Onsager's bound for 19 ions in a quartic trap

19 classical point ions move in three dimensions, each of charge q = 1. A pair at distance r has the energy qq′/r, and the trap gives each particle ρ⁴/4 + 4ρ²/2, where ρ is its distance from the centre. Enclose the lowest energy E₀.

Bounds are rounded outwards (lower ones down, upper ones up). Gaps come from the printed bounds.

Onsager's idea is to smear each charge over a ball of radius a. By Newton's theorem that can only lower the repulsions, and it adds the self-energy 3q²/(5a). The result is a charged fluid, whose energy is convex in its density, so it can't lie below the fluid's equilibrium.

Averaging over the ball takes ρ² to ρ² + (3/5)a² and ρ⁴ to ρ⁴ + 2a²ρ² + (3/7)a⁴. With a = 0.55 (the best in a scan by steps of 0.01), a ball in the well W = ρ⁴/4 + 3.6975ρ²/2 thus has the true trap energy plus 0.345352. In equilibrium Gauss's law puts the charge y = ρ²W′ = ρ⁵ + 3.6975ρ³ within ρ, so the fluid runs from ρ = 0 to R = 1.47819, where y = 19. Its energy ∫ (y/ρ + W) dy is the rise of 0.694444ρ⁹ + 5.94241ρ⁷ + 12.3044ρ⁵ between them, which is 201.8735 with the unrounded edges and coefficients. Correcting 19 trap energies, and removing 19 self-energies of 1.09091, gives E₀ ≥ 174.584. These other radii do worse:
a | coefficient of ρ²/2 | outer edge | self-energy | lower bound
0.25 | 3.9375 | 1.462 | 2.4 | 158.02
0.35 | 3.8775 | 1.466 | 1.7143 | 168.94
0.45 | 3.7975 | 1.472 | 1.3333 | 173.40
0.65 | 3.5775 | 1.486 | 0.9231 | 173.74
0.75 | 3.4375 | 1.496 | 0.8 | 171.49
0.95 | 3.0975 | 1.52 | 0.6316 | 164.01
In every row, the inner edge is 0.

The best of 300 numerical descents gives 174.584 ≤ E₀ ≤ 175.504. Its particles lie at these ρ:
fluid | crystal | 2a | median distance to the nearest particle
0.00–1.48 | 1 at 0.00, 18 at 1.13–1.14 | 1.10 | 0.91

Overlapping balls account for 4.3% of the gap (uncertified, from unrounded values): 40 pairs within 1.10, the closest at 0.91. The rest is the smeared crystal's energy above the fluid's. Relative to the correlation energy, 30.34, by which the crystal undercuts the 205.845 of a fluid in the true trap, the gap is 3.0%.